Two equal rooms joined by one door

The hard box 0 < x < 8, 0 < y < 7 has a thin hard wall at x = 4, open for 0 < y < 3. Bound the lowest levels of the continuum −∇².

Bounds, including those on the lowest level's shift, are rounded outwards (lower ones down, upper ones up). Gaps and the shift come from the printed numbers.

Without the wall, the first levels are 113π²/3136 = 0.3556 and 65π²/784 = 0.8183. With the door shut, the first is 65π²/784 = 0.8183. At energy E, the mode sin qy with q = mπ/7 has κ = √(q² − E), and with unit value at the wall and zero at both ends, its slope drops there by D = 2κ coth 4κ.

Weinstein's method lowers the levels by relaxing ψ = 0 on the wall to the single condition ∫gψ dy = 0. Take g = 6 on (3, 3.25) and 1 on (3.25, 7), so that G = ∫g sin qy dy = [6 cos(3q) − 5 cos(13q/4) − cos(7q)]/q. At E = 0.644:

m | κ | D | G | G²/D ≤
1 | 0.665266i | −2.5524 | 3.9557 | −6.130
2 | 0.4021 | 0.8714 | −1.706 | 3.340
3 | 1.081 | 2.163 | −0.809 | 0.303
4 | 1.606 | 3.212 | −0.983 | 0.301
5 | 2.0956 | 4.191 | 1.669 | 0.665
6 | 2.5704 | 5.141 | 0.585 | 0.067
7 | 3.0374 | 6.075 | −0.466 | 0.036
8 | 3.4996 | 6.999 | −1.519 | 0.330
9 | 3.9587 | 7.917 | 0.538 | 0.037
10 | 4.4157 | 8.831 | 1.094 | 0.136

The later terms add at most 0.875, for a total of at most −0.04. A negative total means that the constraint removes the one level below E, so λ₁ ≥ 0.644. From above, let ψ solve −∇²ψ = Eψ in each room. Across the door it is piecewise linear, with 0 at the ends and 6 at 1.5 and 5 at 2.5. Its transform is F = [5 sin(3q/2) + 9 sin(5q/2) − 10 sin(3q)]/q². At E = 0.683:

m | κ | D | F | F²D ≤
1 | 0.69396i | −3.624 | 7.332 | −194.8
2 | 0.35026 | 0.7910 | 9.399 | 69.9
3 | 1.063 | 2.127 | 5.693 | 69.0
4 | 1.5937 | 3.187 | 0.377 | 0.5
5 | 2.0863 | 4.173 | −2.197 | 20.2
6 | 2.563 | 5.126 | −1.345 | 9.3
7 | 3.031 | 6.062 | 0.405 | 1.0
8 | 3.494 | 6.988 | 0.756 | 4.0
9 | 3.9537 | 7.907 | −0.146 | 0.2
10 | 4.411 | 8.822 | −0.716 | 4.6

The later terms add at most 15.7, for a total of at most −0.4. This has the sign of ∫|∇ψ|² − Eψ², so λ₁ ≤ 0.683. With several functions of each kind the sums become matrices, whose negative eigenvalues count the levels. The first row below starts afresh, with a constant g on each piece of wall and a single hat function in each door, and later rows subdivide these, most finely near the wall's tips. Levels that the first row already fixes to within 0.05% are left out.

functions g, ψ | λ₁ | λ₃ | λ₅ | λ₁'s gap/shift | time
1, 1 | 0.580 to 0.713 | 1.148 to 1.233 | 1.920 to 2.014 | 91% | 0.2 s
4, 3 | 0.665 to 0.679 | 1.203 to 1.221 | 1.971 to 1.994 | 9.6% | 0.1 s
8, 7 | 0.6703 to 0.6732 | 1.212 to 1.216 | 1.977 to 1.982 | 2.0% | 0.2 s
15, 15 | 0.67150 to 0.67177 | 1.213 to 1.215 | 1.979 to 1.980 | 0.18% | 0.2 s

The shift of λ₁ from the shut room is 0.1465 to 0.1468, and the table divides by the first. This shift is also the splitting from the lowest odd state, since that ignores the door.